Certified correlations of the spin-½ Heisenberg chain with four-spin exchange

Each site n ∈ ℤ has a spin Sₙ of length ½ (ħ = 1), and

H = Σₙ [Sₙ·Sₙ₊₁ − (Sₙ·Sₙ₊₁)(Sₙ₊₂·Sₙ₊₃)].

Bound the mean of O = Sₙ·Sₙ₊₂, averaged over n, in every ground state, and then other correlations.

Bounds, including those on probabilities, are rounded outwards (lower ones down, upper ones up). Widths and probabilities come from the printed bounds.

The spectrum of O runs from −0.75 to 0.25. A matrix-product state of bond dimension χ = 48 has energy at most U = −0.7117 per site. A ground state of H is a trial state for H + tΣₙO, so if that operator's energy is at least L(t), then t⟨O⟩ ≥ L(t) − U.

For t = 1, that operator is the sum of the translates of

K = −0.15 S₁·S₂ + 0.65 S₂·S₃ + 0.65 S₃·S₄ − 0.15 S₄·S₅ − 0.5 (S₁·S₂)(S₃·S₄) − 0.5 (S₂·S₃)(S₄·S₅) + 0.35 S₁·S₃ + 0.3 S₂·S₄ + 0.35 S₃·S₅.

The sectors of K begin at −0.719 for total spin ½, −0.665 for 3/2 and 0.4375 for 5/2. So ⟨O⟩ ≥ (−0.719 + 0.7117)/1 ≥ −0.008.

Averaged over translations, any state's density matrix on S₁…S₉ has equal marginals on its first and last eight spins. Minimizing the energy over all such matrices, at round values of t picked with hindsight from the optimization below, gives:

t | L(t) | ⟨O⟩
−2 | −1.130 | ≤ 0.210
−1 | −0.919 | ≤ 0.208
−0.5 | −0.823 | ≤ 0.223
0.2 | −0.7084 | ≥ 0.016
0.5 | −0.677 | ≥ 0.069
1 | −0.701 | ≥ 0.010

With t optimized for each side, and shown rounded, the interval closes as follows. Each row rests on separate certificates, which are not printed. At infinite t, H drops out, which leaves a bound on O alone, such as an end of its spectrum. Widths are fractions of the operator's spectral range.

cluster | L(0) | best t (lower, upper) | ⟨O⟩ | width | time
S₁…S₄ | −0.938 | 0.75, −∞ | −0.052 to 0.25 | 30% | 0.05 s
S₁…S₅ | −0.791 | 0.78, −4.6 | 0.031 to 0.244 | 21% | 0.07 s
S₁…S₆ | −0.791 | 0.81, −4.6 | 0.033 to 0.244 | 21% | 0.09 s
S₁…S₇ | −0.753 | 0.59, −1.9 | 0.051 to 0.222 | 17% | 0.1 s
S₁…S₈ | −0.753 | 0.59, −1.9 | 0.051 to 0.222 | 17% | 0.2 s
S₁…S₉ | −0.738 | 0.5026, −1.26 | 0.070 to 0.207 | 14% | 0.7 s

Without any U, S₁…S₉ allows −0.468 to 0.25; with U = −0.312 (χ = 1), −0.352 to 0.25; with U = −0.669 (χ = 2), −0.002 to 0.229; with U = −0.7079 (χ = 4), 0.062 to 0.210.

The same method bounds other means. The last two columns, from the density matrix that gives L(0) and from the trial state, are uncertified.

operator | spectral range | proved on S₁…S₉ | width | at L(0) | trial state
Sₙ·Sₙ₊₁ | 1 | −0.452 to −0.408 | 4.4% | −0.445 | −0.436
(Sₙ·Sₙ₊₁)(Sₙ₊₂·Sₙ₊₃) | 0.75 | 0.261 to 0.304 | 5.7% | 0.293 | 0.276
Sₙ·Sₙ₊₂ | 1 | 0.070 to 0.207 | 14% | 0.154 | 0.143
Sₙ·Sₙ₊₃ | 1 | −0.208 to −0.055 | 15% | −0.128 | −0.107
Sₙ·Sₙ₊₄ | 1 | 0.017 to 0.170 | 15% | 0.098 | 0.075
Sₙ·Sₙ₊₅ | 1 | −0.213 to −0.021 | 19% | −0.108 | −0.067
Sₙ·Sₙ₊₆ | 1 | −0.009 to 0.170 | 18% | 0.098 | 0.050
Sₙ·Sₙ₊₇ | 1 | −0.208 to 0.014 | 22% | −0.128 | −0.046

These averages over n have consequences. The spins Sₙ and Sₙ₊₁ are entangled for at least some n, as −0.408 < −0.25, the limit for separable states, and form a singlet with mean probability 65.8 to 70.2%. The signs of ⟨Sₙ·Sₙ₊₆⟩ and ⟨Sₙ·Sₙ₊₇⟩ stay open.